A donor in a prolate valley and a magnetic field

The masses along x, y and z are 1, 1 and 10. In effective atomic units H = ½(p_x + A_x)² + ½(p_y + A_y)² + 0.05p_z² − 1/r, with A = 0.025(−y, x, 0) for a field B = 0.05. Enclose E, the second level with L_z = m = 0 and even parity under z → −z, in the 3D continuum.

Bounds are rounded outwards (lower ones down, upper ones up). Gaps and percentages come from the printed numbers.

Without the attraction the spectrum starts at E₀ = 0.025, the lowest Landau level.

Lowering every inverse mass to 0.1 and dropping the harmonic term leaves a Coulomb level with n = 2, so E ≥ −1/(2·0.1·2²) ≥ −1.2500.

To prove E ≥ ε, show that H − ε has at most one negative eigenvalue. For a share t of the kinetic energy, write H − ε = [t(p² + λ²)/2 − 1/r] + W. The bracket is diagonal in the Sturmians, which are Coulomb functions with the common exponent λ and ⟨1/r⟩ = 1. Its entries are tλn − 1, with n = radial nodes + ℓ + 1, so only the first few are negative. W is a sum of squares ‖Xψ‖². Projecting each Xψ on a few Sturmians can only lower it, and leaves a finite matrix (Bazley–Fox).

Take t = 0.1, λ = 3.6 and ε = −0.6256, so that W = 0.45|p_x − ip_y − 0.025i(x − iy)|² + 0.00003125(x² + y²) + 0.0001 in this sector, where |X|² means X†X. Drop the last term, which is positive. Let c₁ to c₈ be ψ's coefficients on (nℓ) = 1s, 2s, 3s, 3d, 4s, 4d, 5s, 5d. The bracket is nonnegative on all others, and on these it gives
  −0.64c₁² − 0.28c₂² + 0.08c₃² + 0.08c₄² + 0.44c₅² + 0.44c₆² + 0.8c₇² + 0.8c₈².
Projected on n ≤ 3, the term in |p_x − ip_y − 0.025i(x − iy)|² adds
  0.9658(c₁ + 0.4790c₂ − 0.5792c₃ + 0.8215c₄ − 0.3387c₅ + 0.3368c₆ + 0.001447c₇ − 0.001211c₈)²
  + 1.062(c₂ + 0.01509c₃ − 0.006184c₄ − 0.7236c₅ + 0.7195c₆ + 0.003074c₇ − 0.002572c₈)².
The term in x² + y² adds
  1.340e-6(c₁ − 2.121c₂ + 1.732c₃ − 1.225c₄ − 0.5000c₅ + 0.5000c₆)²
  + 3.349e-6(c₂ − 2.449c₃ + 0.6928c₄ + 2.121c₅ − 1.273c₆ − 0.6325c₇ + 0.5292c₈)².
The sum has the diagonal 0.326, 1.00, 0.404, 0.732, 1.11, 1.10, 0.800, 0.800. Eliminating c₈ down to c₁ gives the pivots 0.800, 0.800, 1.10, 0.707, 0.653, 0.115, 0.025, −0.576. With only one negative pivot, E ≥ −0.6256.

Now every square is projected on n ≤ N + 1 and ℓ ≤ max ℓ + 1. The upper bound is Rayleigh–Ritz's on n ≤ N, with its own λ, and both are checked in interval arithmetic.
N | max ℓ | functions | λ | t | lower | upper | gap/binding | seconds, given λ
2 | 1 | 2 | 3.5 | 0.099 | −0.65 | −0.17 | 1.5 | 0.06
3 | 2 | 4 | 3.5 | 0.099 | −0.59 | −0.206 | 1.2 | 0.06
5 | 4 | 9 | 3 | 0.091 | −0.392 | −0.261 | 0.41 | 0.09
7 | 6 | 16 | 3 | 0.077 | −0.324 | −0.283 | 0.13 | 0.08
10 | 9 | 30 | 3 | 0.071 | −0.3005 | −0.2924 | 0.025 | 0.06
14 | 13 | 56 | 4 | 0.04 | −0.2963 | −0.29487 | 0.0045 | 0.09
20 | 17 | 108 | 4 | 0.039 | −0.29546 | −0.295176 | 8.9e-4 | 0.09
28 | 21 | 198 | 5 | 0.025 | −0.295277 | −0.2952104 | 2.1e-4 | 0.2
40 | 27 | 378 | 6 | 0.017 | −0.295233 | −0.2952154 | 5.5e-5 | 0.4
55 | 35 | 684 | 8 | 0.0099 | −0.2952204 | −0.2952158 | 1.4e-5 | 1
λ and t are only roughly tuned in each row, so a row can do worse than an earlier bound. The binding energy obeys 0.3202158 ≤ E₀ − E ≤ 0.3202204, and relative gaps use its lower end. The earlier lower bounds fall short of the best upper one by 298% (heaviest mass) and 103% (the worked projection).

At N = 28 and ε = −0.295277, W = 0.4875|p_x − ip_y − 0.025i(x − iy)|² + 0.0000078125(x² + y²) + 0.0375p_z² + 0.007152. Without the term in |p_x − ip_y − 0.025i(x − iy)|², the bound is −3.3; without x² + y², the bound is −0.29532; without p_z², the bound is −0.50.

Keeping only the lowest angular momenta, at N = 28 and the same λ, with t searched afresh:
max ℓ | its weight in ψ at N = 55 (uncertified) | lower | upper
0 | 0.7472 | −0.64 | −0.17
2 | 0.1677 | −0.43 | −0.241
4 | 0.0613 | −0.331 | −0.275
6 | 0.0179 | −0.3033 | −0.2890
8 | 0.0046 | −0.2972 | −0.2934

The best Ritz function's moments (uncertified) are ⟨1/r⟩ ≈ 0.597, ⟨x² + y²⟩ ≈ 5.07, ⟨z²⟩ ≈ 1.80, ⟨p_x² + p_y²⟩ ≈ 0.365 and ⟨p_z²⟩ ≈ 2.35.

Other levels, bounded the same way:
sector | level | lower | upper | level − E ≥ | ≤
m = 0, odd in z | 1 | −0.39455 | −0.39453 | −0.09934 | −0.09930
m = −1, even in z | 1 | −0.19413 | −0.19412 | 0.10108 | 0.10111
m = −1, odd in z | 1 | −0.13490 | −0.13489 | 0.16031 | 0.16034
m = 0, even in z | 1 | −0.92212 | −0.92209 | −0.62691 | −0.62686

Varying B:
B | E₀ | binding at least | at most
0.015 | 0.0075 | 0.30417 | 0.30420
0.035 | 0.0175 | 0.31352 | 0.31355
0.05 | 0.025 | 0.32021 | 0.32023
0.07 | 0.035 | 0.32871 | 0.32873